Weighted clusters for the spin-1/2 J–Q model on the bilayer square lattice, J = (1, 1), Q = 2

Spins 1/2 sit on the infinite bilayer square lattice. Its 2D cell has two sites (A1, A2), and A1(1,0) is A1 shifted by (1,0) cells. Each cell's five bonds form two symmetry classes:
class 1, J₁ = 1: A1–A1(1,0), A1–A1(0,1), A2–A2(1,0), A2–A2(0,1) (in a layer, making separate nets)
class 2, J₂ = 1: A1–A2 (rungs, making dimers)
H = Σ J Sᵢ·Sⱼ − Q Σ R counts each bond once, with Q = 2 and ħ = 1. Each cell has a term R on the rings A1–A1(0,1)–A2(0,1)–A2 and A1–A1(1,0)–A2(1,0)–A2. On a ring 1–2–3–4, R = Π₁₂Π₃₄ + Π₁₄Π₂₃, with the singlet projector Πᵢⱼ = 1/4 − Sᵢ·Sⱼ. Bound the ground-state energy per site, e.

Bounds are rounded outwards (lower ones down, upper ones up). Unless stated otherwise, gaps and percentages come from the printed numbers.

Let c₁, c₂ be the means of ⟨S·S⟩ over each class and r that of ⟨R⟩ over the rings. Then e = 2c₁ + 0.5 c₂ − 2r. One bond has S·S = −3/4, 1/4 at total spin 0, 1, with levels −0.75, 0.25. R lies between 0 and 3/2. Term by term, e ≥ −(5/2) × 0.75 − 3 = −4.8750.

Any state bounds e from above. These repeat a unit along the given cell vectors, perhaps with commuting or disjoint gates on top, so that interval arithmetic can evaluate them on the infinite lattice.
optimized unit | repeated by | e ≤
four unentangled spins | (1,1) (1,−1) | −1.625 + 10⁻⁶
one 16-site cluster | (2,2) (2,−2) | −2.9831
one 12-site cluster joined by three 4-site gates | (2,0) (1,−3) | −2.9929

For Anderson's cluster bound, spread one cell's total couplings, 4 for c₁, 1 for c₂ and −4 for r, over the matching terms in a cluster, to make an operator W. Averaged over its symmetry copies, ⟨W⟩ = 2e in the ground state, so e ≥ λ/2 for its lowest eigenvalue λ. The weights can be tuned, and other terms added with weights that cancel over equivalent places, since neither changes that average. These are six of 41 clusters tried with tuned weights, each the best trade-off of bound and simplicity in its size range, except III, picked as a weaker contrast:
I, A1 with four of its five neighbours and one further site: A1, A1(−1,0), A1(0,1), A1(0,−1), A2, A2(−1,0)
II, a square with four of its twelve neighbours: A1, A2, A2(1,0), A1(1,0), A1(−1,0), A2(−1,0), A1(0,1), A1(0,−1)
III, a class-1 square with four of its twelve neighbours: A1, A1(1,0), A1(1,1), A1(0,1), A2, A2(1,0), A2(0,1), A2(1,1)
IV, a class-2 bond with its eight neighbours: A1, A2, A1(1,0), A1(−1,0), A1(0,1), A1(0,−1), A2(1,0), A2(−1,0), A2(0,1), A2(0,−1)
V, a square with eight of its twelve neighbours: A1, A2, A2(1,0), A1(1,0), A1(−1,0), A2(−1,0), A1(0,1), A1(0,−1), A1(1,1), A1(1,−1), A2(0,1), A2(0,−1)
VI, a square with its twelve neighbours: A1, A2, A2(1,0), A1(1,0), A1(−1,0), A2(−1,0), A1(2,0), A2(2,0), A1(0,1), A1(0,−1), A2(0,1), A2(0,−1), A1(1,1), A1(1,−1), A2(1,1), A2(1,−1)

The table has certified lower bounds on e, with the number of free weights in brackets. The gap is from a row's best bound to the best trial state's energy, relative to 2.7429, that state's depth below the infinite-temperature energy −0.25.
cluster | sites | bonds by class | equal weights | tuned weights | added pair terms | added four-site terms | gap | seconds
I | 6 | 4+2 | −3.8050 | −3.2040 (3) | −3.1984 (5) | −3.1983 (6) | 7.5% | <0.1
II | 8 | 6+3 | −3.3687 | −3.1060 (3) | −3.0807 (7) | −3.0795 (26) | 3.2% | 0.4
III | 8 | 8+4 | −3.3320 | none free | none free | none free | 12% | 0.1
IV | 10 | 8+5 | −3.1964 | −3.0795 (1) | none free | none free | 3.2% | 0.7
V | 12 | 12+5 | −3.1374 | −3.0720 (12) | −3.0621 (35) | not run | 2.5% | 2
VI | 16 | 18+8 | −3.1791 | −3.0561 (8) | −3.0543 (17) | not run | 2.2% | 19
On VI, tuned weights close 66% of the gap from −3.1791 and added pair terms 0.97%. The 6 sites of I beat the 8 of III by 0.1337.

Number the sites of V from 1 to 12. Each row's terms share its weight evenly.
for | terms | equal weight | mean in a ground state of that W | tuned weight
c₁ | 1–4 | 1/3 | −0.138 | 1.1
c₁ | 1–5 | 1/3 | −0.139 | 0.2
c₁ | 1–7, 1–8 | 2/3 | −0.140 | 0.7
c₁ | 2–3 | 1/3 | −0.140 | 0.9
c₁ | 2–6 | 1/3 | −0.139 | 0.1
c₁ | 2–11, 2–12 | 2/3 | −0.141 | 0.6
c₁ | 4–9, 4–10 | 2/3 | −0.138 | 0.3
c₁ | 7–9, 8–10 | 2/3 | −0.114 | 0.1
c₂ | 1–2 | 0.2 | −0.660 | 4.5
c₂ | 3–4 | 0.2 | −0.692 | 0.4
c₂ | 5–6 | 0.2 | −0.726 | −1.5
c₂ | 7–11, 8–12 | 0.4 | −0.711 | −2.4
r | 1–4–3–2 | −1 | 1.236 | −0.3
r | 5–1–2–6 | −1 | 1.277 | −1.4
r | 1–7–11–2, 8–1–2–12 | −2 | 1.260 | −2.3
Equal weights let r be 1.236 on 1–4–3–2 but 1.277 on the equivalent 5–1–2–6. Tuning gives these two terms the weights −0.30 and −1.4, and both means become 1.246 in a mixture of the tuned W's lowest states. For total Sᶻ = 0, 1, 2, 3, 4, W's lowest levels are −6.1455, −6.1455, −5.9767, −5.7573, −5.3309, and no other sector goes below the least of them. With these rounded weights, interval Cholesky factorization proves W ≥ −6.1456, so e ≥ −3.0728. The table's −3.0720 comes from a separate certificate, with the weights tuned to seven decimals.

That optimum still tells apart operators that the lattice makes equivalent. Added terms equalize the sets (a) and (b) in turn, each the best of up to four tried, using eight of the 23 further free weights.
set | added terms | mean just before its turn | weight
(a) | S·S on 2–9, 2–10 | −0.034 | 0.44
(a) | S·S on 3–7, 3–8 | −0.092 | −0.13
(a) | S·S on 4–11, 4–12 | −0.089 | −0.08
(a) | S·S on 5–11, 5–12 | −0.104 | −0.11
(a) | S·S on 6–7, 6–8 | −0.102 | −0.12
(b) | S·S on 3–6 | 0.113 | 0.11
(b) | S·S on 4–5 | 0.113 | −0.17
(b) | S·S on 7–8 | 0.115 | −0.05
(b) | S·S on 9–10 | 0.250 | 0.02
(b) | S·S on 11–12 | 0.115 | 0.09
The 15 earlier weights are now 0.27, 0.24, 0.5, 0.71, 0.71, 1.46, 0.11, 0, 5.21, −0.89, −1.1, −2.22, −1.03, −1, −1.97. With this rounding, W ≥ −6.1269, so e ≥ −3.0635, a gain of 0.0093. With unrounded weights, the two steps bring 90% and 10% of the gain. The table's −3.0621 comes from a separate certificate, with all 35 free weights tuned to seven decimals.

The best lower bound is the table's entry for VI with added pair terms, whose certificate isn't printed. So −3.0543 ≤ e ≤ −2.9929, which is 1.3679 to 1.4293 below the unentangled state's −1.625. Diagonalizing 20 sites with periods (3,−1) (1,3) gives an uncertified −3.0509.
uncertified mean | optimum of cluster VI | best trial state | difference × coefficient in e
c₁ | −0.0991 | −0.0610 | 0.0762
c₂ | −0.7056 | −0.7235 | −0.0090
r | 1.2516 | 1.2546 | −0.0060
The last column adds up to 0.0612, which differs from cluster VI's gap of 0.0614 owing to rounding.

Retuning cluster V, without added terms, at other values of Q gives these bounds, beside its uncertified means:
Q | e ≥ | c₁ | c₂ | r
0.5 | −1.3003 | −0.27 | −0.52 | 1.01
1 | −1.8528 | −0.18 | −0.63 | 1.17
1.5 | −2.4538 | −0.14 | −0.68 | 1.22
2.5 | −3.6976 | −0.10 | −0.71 | 1.26
3 | −4.3269 | −0.09 | −0.71 | 1.26
4 | −5.5910 | −0.08 | −0.72 | 1.27
Used as a trial state at another Q, the original ground state has energy e + (−r)(Q − 2), which can't be below that row's bound. Since e ≤ −2.9929, Q = 4 gives r ≤ (−5.5910 + 2.9929)/(−2) ≤ 1.300 and Q = 1 gives r ≥ (−1.8528 + 2.9929)/1 ≥ 1.140.